Moment bounds for a ligand-centred triangle of ions of spin 3/2, 1/2 and 1/2

The cluster has seven orbitals and nine electrons, with model parameters in eV:
- ion A: orbitals d₁, d₂ and d₃ at ε = −4.6; U = 4, J = 0.6
- ions B and C: orbital d₁ at ε = 1; U = 4
- ligand L: orbitals x and y at ε = 0; no interaction
Each atom has Σ εᵢnᵢ + U Σ nᵢ↑nᵢ↓, plus Kanamori's (U − 5J/2)nᵢnⱼ − 2J Sᵢ·Sⱼ + J(c†ᵢ↑c†ᵢ↓cⱼ↓cⱼ↑ + h.c.) for each pair of its orbitals. The hopping −t Σσ (c†ᵢσ cⱼσ + h.c.) has t = 1.5 for A(d₁)–L(x); t = −0.75 for B(d₁)–L(x) and C(d₁)–L(x); t = 1.3 for B(d₁)–L(y); t = −1.3 for C(d₁)–L(y).

E(S) is this finite model's lowest energy with total spin S, measured from −5.2 eV, the rounded minimum without hopping. Do high-degree operators on single atoms or bilinears between atoms give the better lower bound?

Bounds are rounded outwards (lower ones down, upper ones up). Gaps and percentages come from the printed numbers, and those marked ≤ are rounded up.

Writing n(s) for n electrons with spin s, the interacting atoms have these lowest energies at and near their fillings:
- A: 2(0) at −5.8; 2(1) at −7; 3(1/2) at −5.4; 3(3/2) at −7.2; 4(0) at −1; 4(1) at −2.2
- B and C: 0(0) at 0; 1(1/2) at 1; 2(0) at 6

Without hopping, a lowest state has 3(3/2) on A, 1(1/2) on B, 1(1/2) on C and 4(0) on L, at −7.2 + 1 + 1. With it, numerical eigenvectors give E(1/2) ≤ −1.29738, E(3/2) ≤ −1.31670 and E(5/2) ≤ −1.20564. For certified lower bounds we minimize ⟨H⟩ over symmetric moments that make ⟨X†Y⟩ positive semidefinite for X and Y in one list for the whole cluster, in a state annihilated by Σnᵢ − 9, by the total Sᶻ − S and S⁺, and by operators that lead to an impossible sector. The list always has 1, c, c† and the bilinears within each atom.

One route adds the bilinears between atoms, which gives the D, Q and G conditions. The other makes each interacting atom's density matrix positive, and adds the spin-½ parts of its cubic operators c†cc and quintic ones c†c†ccc, with adjoints, in which just one orbital, a hopping one, appears an odd number of times. For example, with A's orbitals numbered in order, the commutator of c₁↑ with that atom's energy is −4.6c₁↑ + 4n₁↓c₁↑ + 2.2n₂↑c₁↑ + 2.8n₂↓c₁↑ − 0.6S⁻₂c₁↓ + 0.6c†₁↓c₂↓c₂↑ + 2.2n₃↑c₁↑ + 2.8n₃↓c₁↑ − 0.6S⁻₃c₁↓ + 0.6c†₁↓c₃↓c₃↑. Spin dressing adds Sᶻc↑ + S⁻c↓, with an ion's spin and another atom's hopping electron.

constraints | moments for each S | seconds | E(1/2) ≥ | E(3/2) ≥ | E(5/2) ≥ | gap/|E(3/2)|
atomic density matrices | 207, 207, 207 | 0.9 | −2.027 | −1.801 | −1.20565 | 37%
those + cubic | 273, 273, 273 | 1.1 | −1.440 | −1.4108 | −1.20565 | 7.1%
those + cubic + quintic | 393, 393, 393 | 2.1 | −1.440 | −1.4091 | −1.20565 | 7.0%
DQG | 583, 583, 583 | 3.1 | −1.3077 | −1.31672 | −1.20565 | ≤0.01%
DQG + atomic density matrices | 621, 621, 621 | 5.6 | −1.3074 | −1.31672 | −1.20565 | ≤0.01%
both routes | 759, 759, 759 | 14 | −1.3063 | −1.31672 | −1.20565 | ≤0.01%
both + spin dressing | 1241, 1241, 1241 | 30 | −1.3014 | −1.31672 | −1.20565 | ≤0.01%

For the quartet, which hopping takes down to −1.32 eV, DQG ends within 0.02 meV, while the atomic route leaves 92.4 meV. The trial states put the doublet 19.32 meV above the quartet, and the table proves at least 15.3 meV. These are some uncertified optimal moments for S = 3/2, each rounded on its own, where a hop is Σσ (c†c + h.c.).

mean of | first row | with cubic | DQG | last row | trial state, symmetrized
electrons in A(d₁) | 1.302 | 1.111 | 1.079 | 1.079 | 1.079
electrons in A(d₂) | 1.000 | 1.000 | 1.000 | 1.000 | 1.000
electrons in B(d₁) | 1.000 | 1.083 | 1.081 | 1.081 | 1.081
electrons in C(d₁) | 1.000 | 1.083 | 1.081 | 1.081 | 1.081
electrons in L(x) | 1.903 | 1.875 | 1.903 | 1.903 | 1.903
electrons in L(y) | 1.796 | 1.849 | 1.857 | 1.857 | 1.857
spin squared on A | 3.222 | 3.535 | 3.609 | 3.609 | 3.609
spin squared on B | 0.750 | 0.678 | 0.679 | 0.679 | 0.679
spin squared on C | 0.750 | 0.678 | 0.679 | 0.679 | 0.679
hop A(d₁)–L(x) | 0.521 | 0.593 | 0.527 | 0.527 | 0.527
hop B(d₁)–L(x) | −0.199 | −0.285 | −0.195 | −0.195 | −0.195
hop B(d₁)–L(y) | 0.857 | 0.596 | 0.576 | 0.576 | 0.576
hop C(d₁)–L(x) | −0.199 | −0.285 | −0.195 | −0.195 | −0.195
spin product of A and B | 0.051 | −0.140 | 0.004 | 0.004 | 0.004

Scaling every hopping changes the comparison as follows, leaving out S = 5/2 (within 1 meV throughout).

S | factor | E(S) ≤ | with cubic | gap | DQG | gap
1/2 | 0.25 | −0.084174 | −0.08494 | 0.91% | −0.084225 | 0.061%
1/2 | 0.5 | −0.33376 | −0.3453 | 3.5% | −0.33455 | 0.24%
1/2 | 2 | −5.2592 | −5.785 | 10% | −5.3257 | 1.3%
1/2 | 4 | −18.6329 | −18.813 | 0.97% | −18.6393 | 0.034%
3/2 | 0.25 | −0.084254 | −0.08482 | 0.67% | −0.084255 | ≤0.01%
3/2 | 0.5 | −0.33504 | −0.3433 | 2.5% | −0.33505 | ≤0.01%
3/2 | 2 | −4.92384 | −5.277 | 7.2% | −4.92386 | ≤0.01%
3/2 | 4 | −14.87867 | −15.255 | 2.5% | −14.87868 | ≤0.01%